Bounds on the magnetization curve of the spin-1 Heisenberg antiferromagnet on a modulated square lattice, J = (1, 1/2, 1/4)

Spins 1 sit on an infinite square lattice with a periodic pattern of couplings. Its 2D cell has four sites (A1, A2, B1, B2), and A2(1,0) is A2 shifted by (1,0) cells. Each cell's eight bonds form three symmetry classes:
class 1, J₁ = 1: A1–A2, A1–A2(1,0) (making chains)
class 2, J₂ = 1/2: A1–B1, A1–B1(1,0), A2–B2(0,1), A2–B2(1,1) (making chains)
class 3, J₃ = 1/4: B1–B2, B1–B2(1,0) (making chains)
H = Σ J Sᵢ·Sⱼ − h Σ Sᶻᵢ counts each bond once, with ħ = 1. Bound the ground-state energy per site e at every h ≥ 0, and the field h* at which all spins become polarized.

Decimal bounds and ranges are rounded outwards (lower ends down, upper ends up). Gaps come from the rounded bounds.

Let c₁, c₂, c₃ be the mean of ⟨S·S⟩ over each class, and m that of ⟨Sᶻ⟩, which by site letter is m = (1/2)m(A) + (1/2)m(B). Then e = (1/2)c₁ + (1/2)c₂ + (1/8)c₃ − hm. A piece with total spin T has Tᶻ ≤ T, so any rising line under its levels, plotted against T, is an operator inequality in Tᶻ. Averaged over the piece's symmetry copies, it holds for these means in any state. S₁, S₂, … are a piece's spins as listed, and a sum of spins shares its letter with its quantum number.

The bond A1–A2 has levels −2, −1, 1 at T = 0, 1, 2, so c₁ ≥ max[−2, 2m(A) − 2, 4m(A) − 3].
The bond A1–B1 likewise gives c₂ ≥ max[−2, m(A) + m(B) − 2, 2m(A) + 2m(B) − 3].
The bond B1–B2 likewise gives c₃ ≥ max[−2, 2m(B) − 2, 4m(B) − 3].
(a) On the square {A1, A1(1,0), A2(1,0), B1(1,0)} (opposite corners first), K = S₁+S₂, L = S₃+S₄ and T = K+L give K·L = (1/2)T(T+1) − (1/2)L(L+1) − (1/2)K(K+1). Its lowest level for each T is −6, −5, −3, 0, 4 at T = 0, 1, 2, 3, 4, and Tᶻ averages to 3m(A) + m(B). So
  2c₁ + 2c₂ ≥ max[−6, 3m(A) + m(B) − 6, 6m(A) + 2m(B) − 7, 9m(A) + 3m(B) − 9, 12m(A) + 4m(B) − 12].
(b) On the four-arm star {A1, A2, B1, A2(1,0), B1(1,0)}, K = S₂+S₃+S₄+S₅ and T = S₁+K give S₁·K = (1/2)T(T+1) − (1/2)K(K+1) − 1. Its lowest level for each T is −2, −3, −4, −5, −1, 4 at T = 0, 1, 2, 3, 4, 5, and Tᶻ averages to 3m(A) + 2m(B). So
  2c₁ + 2c₂ ≥ max[−5, 12m(A) + 8m(B) − 17, 15m(A) + 10m(B) − 21].
(c) On the two-arm star {A1, B1, B1(1,0)}, K = S₂+S₃ and T = S₁+K give S₁·K = (1/2)T(T+1) − (1/2)K(K+1) − 1. Its lowest level for each T is −2, −3, −1, 2 at T = 0, 1, 2, 3, and Tᶻ averages to m(A) + 2m(B). So
  2c₂ ≥ max[−3, 2m(A) + 4m(B) − 5, 3m(A) + 6m(B) − 7].

Minimizing e under these, with c₁ ≤ 1, c₂ ≤ 1, c₃ ≤ 1, |m(A)| ≤ 1 and |m(B)| ≤ 1, gives a broken line:
h | optimal c₁, c₂, c₃ | optimal m(A), m(B) | e ≥
0 to 3/4 | −1, −3/2, −2 | 1/3, 0 | −3/2 − (1/6)h
3/4 to 3/2 | −7/6, −4/3, −1 | 1/6, 1/2 | −11/8 − (1/3)h
3/2 to 10/3 | −2, −1/2, 1 | 0, 1 | −9/8 − (1/2)h
10/3 to 37/10 | −14/11, −5/22, 7/11 | 4/11, 10/11 | −59/88 − (7/11)h
37/10 to 11/2 | −1, 1/4, 1 | 1/2, 1 | −1/4 − (3/4)h
above 11/2 | 1, 1, 1 | 1, 1 | 9/8 − h
As e is concave in h, and its slope is at least −1, only the corners need proof, each by a positive combination of the inequalities. For example:
  h = 0: e = (1/8)c₃ + (1/2)(c₁ + c₂) ≥ −1/4 − 5/4 = −3/2
  h = 10/3: e = (1/3)(c₁ − 2m(A)) + (1/8)(c₃ − 4m(B)) + (1/6)(c₁ + c₂ − 3m(A) − m(B)) + (1/6)(2c₂ − 3m(A) − 6m(B)) ≥ −2/3 − 3/8 − 7/12 − 7/6 = −67/24
  h = 11/2: e = (3/4)(−m(B)) + (1/2)(c₁ − 4m(A)) + (1/8)(c₃ − 4m(B)) + (1/4)(2c₂ − 3m(A) − 6m(B)) ≥ −3/4 − 3/2 − 3/8 − 7/4 = −35/8

Trial states give upper bounds. In the cone state the spins have azimuth 0° at A1, 180° at A2, 180° at B1, 0° at B2 in every cell, and one polar angle θ. So e ≤ −(9/8) sin²θ + (9/8) cos²θ − h cos θ, which is least at cos θ = (2/9)h, up to 1.
State 1 has A1 and B2 down and the rest up: c₁ = −1, c₂ = −1, c₃ = −1 and m = 0, so e ≤ −9/8.
State 2 has all spins up: c₁ = 1, c₂ = 1, c₃ = 1 and m = 1, so e ≤ 9/8 − h.

The pieces are added one at a time below. Gaps are relative to 1.125, the size of the trial energy at h = 0. The last column is what the inequalities allow once e is at most the trial energy, before that is rounded.
h | e ≥ from bonds | with (a) | with (b) | with (c) | e ≤ | gap | m over its saturated value
0 | −2.250 | −1.750 | −1.500 | −1.500 | −1.125 (state 1) | 33% | ≤ 0.50
1 | −2.250 | −1.792 | −1.709 | −1.709 | −1.236 (cone) | 42% | ≤ 0.67
2 | −2.375 | −2.125 | −2.125 | −2.125 | −1.569 (cone) | 49% | 0.03 to 0.81
3 | −2.875 | −2.625 | −2.625 | −2.625 | −2.125 (cone) | 44% | 0.22 to 0.90
4 | −3.375 | −3.292 | −3.292 | −3.250 | −2.902 (cone) | 31% | 0.41 to 0.99
5 | −4.125 | −4.042 | −4.042 | −4.000 | −3.875 (state 2) | 11% | 0.65 to 1.00

Above h = 11/2 the lower bound equals the polarized state's energy, so h* ≤ 11/2. The cone is lower than that state up to h = 9/2. Small tilts εu, with u = 3, −3, −1, 1 on A1, A2, B1, B2, do better. As Σ(uᵢ − uⱼ)² is 72, 64 and 8 by class, they change a cell's energy by ε²/2 times hΣSᵢuᵢ² − ΣJSᵢSⱼ(uᵢ − uⱼ)² = 20h − 106, which is negative for h < 53/10. So 5.300 ≤ h* ≤ 5.500.